Choosing moments to bound the energy of a nine-site piece of the square lattice in the extended Hubbard model

The sites, with one orbital each, lie on a square grid:

 1   2
 3   4   5
     6   7   8
         9

The 10 nearest-neighbour bonds are 1–2, 3–4–5, 6–7–8, 1–3, 2–4, 4–6, 5–7 and 7–9. The Hamiltonian is H = −t Σ hᵢⱼ + U Σ nᵢ↑nᵢ↓ + V Σ (nᵢ − 1)(nⱼ − 1), where hᵢⱼ = Σσ (c†ᵢσ cⱼσ + h.c.) hops along a bond. Here t = 1, U = 6 and V = 2 on the bonds, so energies are in units of t.

E₀ is the lowest energy of this finite lattice model with eight electrons. Which of nine families of constraints raise a lower bound on it most cheaply?

Bounds are rounded outwards (lower ones down, upper ones up), and in the table of candidates, shares between 1.5% and 2% are rounded down. Unless stated otherwise, gaps and percentages come from the printed numbers.

The one-electron levels are ±2.548, ±1.763, ±0.629 and 0 (three times), so eight free electrons leave an open shell, with two in the three orbitals at 0, at a total of −9.88. With the interaction, the best determinant found, with Sᶻ = 1, gives E₀ ≤ −5.238, and a Lanczos vector of spin 1 over 15,876 determinants gives E₀ ≤ −5.958. Their difference, 0.720, serves as the correlation energy.

A ground state makes the matrix ⟨A†B⟩ positive semidefinite for A, B in any list of operators, and has ⟨A†(Σnᵢ − 8)⟩ = 0, so the least ⟨H⟩ under these conditions is a lower bound. The first list has 1, cᵢσ, nᵢ, nᵢ↑nᵢ↓, cᵢ↑cᵢ↓, the spins Sᵢ and their adjoints. Averaging over spin rotations and the eight permutations of the sites that preserve H leaves 135 unknown moments, and the bound is −11.382. No state has the optimal moments found. They make site 8 empty, single and double with probabilities p₀ = 0.001, p₁ = 0.999 and p₂ = 0.000, for which Cauchy–Schwarz limits |⟨h₇₈⟩| to √(8p₁)(√p₀ + √p₂) = 0.09, yet they have 1.20.

At site 4 the equations of motion are
  [c₄↑, H] = −c₂↑ − c₃↑ − c₅↑ − c₆↑ + 6n₄↓c₄↑ + φc₄↑,
  [n₄↓c₄↑, H] = 6n₄↓c₄↑ + φn₄↓c₄↑ − (n₄↓c₂↑ − S⁻₄c₂↓ + c†₂↓c₄↑c₄↓) − (n₄↓c₃↑ − S⁻₄c₃↓ + c†₃↓c₄↑c₄↓) − (n₄↓c₅↑ − S⁻₄c₅↓ + c†₅↓c₄↑c₄↓) − (n₄↓c₆↑ − S⁻₄c₆↓ + c†₆↓c₄↑c₄↓),
where φ = 2(n₂ − 1) + 2(n₃ − 1) + 2(n₅ − 1) + 2(n₆ − 1) is the potential of the other sites.
They suggest some of these nine candidates, each taken together with adjoints, spin-rotated images and i ↔ j:
- Hubbard operators: nᵢ↓cᵢ↑ on the 9 sites
- bond hops: c†ᵢσ cⱼσ′ on the 10 bonds
- spin-dressed electrons: Sᶻᵢcⱼ↑ + S⁻ᵢcⱼ↓ on the 10 bonds
- pair-dressed holes: c†ⱼ↓cᵢ↑cᵢ↓ on the 10 bonds
- spin-dressed Hubbard operators: Sᶻᵢ(nⱼ↓ − ½)cⱼ↑ + S⁻ᵢ(nⱼ↑ − ½)cⱼ↓ on the 10 bonds
- distant spin dressings: Sᶻᵢcₖ↑ + S⁻ᵢcₖ↓ on the 13 pairs i, k two bonds apart
- distant hops: c†ᵢσ cₖσ′ on the 13 pairs i, k two bonds apart
- two-site density matrices: ρ ⪰ 0 on the 10 bonds
- stationarity conditions: ⟨[H, A†B]⟩ = 0, true of any eigenstate, for A and B of the form cᵢ↑ or nᵢ↓cᵢ↑

Each round tries every candidate left. The table gives the share of the remaining gap that it closes, and in brackets the moments that it adds. Of those that close at least 2% and a third of the round's largest share, the best per added moment is kept. A row ends when its family is kept. We stop after six rounds. Figures for sets whose bounds aren't printed use unrounded values.

candidate | round 1 | round 2 | round 3 | round 4 | round 5 | round 6
Hubbard operators | 25% (51) | 23% (36)
bond hops | 50% (142) | 36% (132) | 26% (132)
spin-dressed electrons | 0% (124) | 14% (109) | 10% (159) | 22% (137) | 8% (116)
pair-dressed holes | 14% (115) | 10% (105) | 1% (155) | 1.9% (137) | 1% (109) | 4% (180)
spin-dressed Hubbard operators | 0% (150) | 5% (135) | 3% (159) | 3% (159) | 1% (159) | 7% (197)
distant spin dressings | 0% (148) | 1.5% (148) | 10% (173) | 16% (154) | 8% (126) | 11% (222)
distant hops | 4% (173) | 4% (173) | 1% (162) | 41% (222)
two-site density matrices | 26% (15)
stationarity conditions | 0% (63) | 0% (63) | 0% (63) | 0.5% (58) | 1% (51) | 1% (51)

round | added | moments | largest block | seconds for the kept set | E₀ ≥ | gap/correlation energy
1 | two-site density matrices | 150 | 12 | 0.09 | −9.970 | 557%
2 | Hubbard operators | 186 | 12 | 0.09 | −9.028 | 426%
3 | bond hops | 318 | 22 | 0.1 | −8.238 | 317%
4 | distant hops | 540 | 33 | 0.2 | −7.298 | 186%
5 | spin-dressed electrons | 656 | 33 | 0.3 | −7.186 | 171%
6 | distant spin dressings | 878 | 33 | 0.4 | −7.054 | 152%

The distant hops work together with the bond hops: they raise the bound by 0.045 in round 3, but by 0.940 in round 4. Once the distant hops are in, the gain from spin-dressed electrons falls from 0.498 to 0.112. Leaving one family out of the final set multiplies its gap by 1.12 (two-site density matrices), 1.14 (Hubbard operators), 2.3 (bond hops), 1.45 (distant hops), 1.12 (spin-dressed electrons) and 1.12 (distant spin dressings).

Here are some uncertified moments of the optima found, beside the symmetry-averaged trial state's. Spin correlations are left out where the energy needn't fix them yet.

moment | round 1 | round 2 | round 6 | trial state
⟨n₁⟩ | 0.969 | 1.005 | 0.887 | 0.858
⟨n₂⟩ | 0.793 | 0.808 | 0.870 | 0.955
⟨n₄⟩ | 1.084 | 1.100 | 0.934 | 0.752
⟨n₅⟩ | 0.828 | 0.731 | 0.855 | 0.889
⟨n₇⟩ | 1.060 | 1.057 | 0.948 | 0.901
⟨n₁↑n₁↓⟩ | 0.086 | 0.184 | 0.075 | 0.043
⟨n₂↑n₂↓⟩ | 0.013 | 0.055 | 0.044 | 0.072
⟨n₄↑n₄↓⟩ | 0.131 | 0.267 | 0.151 | 0.082
⟨n₅↑n₅↓⟩ | 0.0002 | 0.046 | 0.036 | 0.055
⟨n₇↑n₇↓⟩ | 0.113 | 0.227 | 0.143 | 0.131
⟨h₁₂⟩ | 1.173 | 1.175 | 0.936 | 0.849
⟨h₂₄⟩ | 0.766 | 0.717 | 0.688 | 0.745
⟨h₄₅⟩ | 1.032 | 1.039 | 0.860 | 0.725
⟨h₅₇⟩ | 0.784 | 0.748 | 0.669 | 0.741
⟨h₇₈⟩ | 1.160 | 1.114 | 0.945 | 0.861
⟨S₁·S₂⟩ | – | – | −0.282 | −0.320
⟨S₂·S₄⟩ | – | – | −0.142 | −0.163
⟨S₄·S₅⟩ | – | – | −0.181 | −0.060
⟨S₅·S₇⟩ | – | – | −0.103 | −0.128

The mean occupations per one-electron orbital, each rounded on its own, are:

level | round 1 | round 2 | round 6 | trial state
−2.548 | 1.999 | 1.984 | 1.826 | 1.839
−1.763 | 1.984 | 1.960 | 1.779 | 1.768
−0.629 | 1.997 | 1.850 | 1.512 | 0.981
0.000 | 0.667 | 0.699 | 0.817 | 1.000
0.629 | 0.016 | 0.093 | 0.245 | 0.191
1.763 | 0.002 | 0.011 | 0.102 | 0.136
2.548 | 0.001 | 0.005 | 0.084 | 0.086

With the multipliers checked in interval arithmetic, the families kept give −7.054 ≤ E₀ ≤ −5.958. For other values of V, here is the bracket with the first list and Hubbard operators, and the share of it that one more family closes.

V | 0 | 0.75 | 1.5 | 3 | 6
E₀ ≤ | −4.970 | −5.258 | −5.635 | −9.382 | −31.162
E₀ ≥ | −6.638 | −7.660 | −8.923 | −13.383 | −32.457
bond hops | 2% | 21% | 32% | 67% | 94%
spin-dressed electrons | 50% | 32% | 21% | 12% | 16%
pair-dressed holes | 3% | 2% | 1% | 3% | 11%
spin-dressed Hubbard operators | 11% | 4% | 1% | 2% | 6%
distant spin dressings | 46% | 32% | 23% | 7% | 4%
distant hops | 0% | 1% | 2% | 5% | 20%
two-site density matrices | 12% | 32% | 29% | 20% | 19%
stationarity conditions | 1% | 0% | 0% | 0% | 0%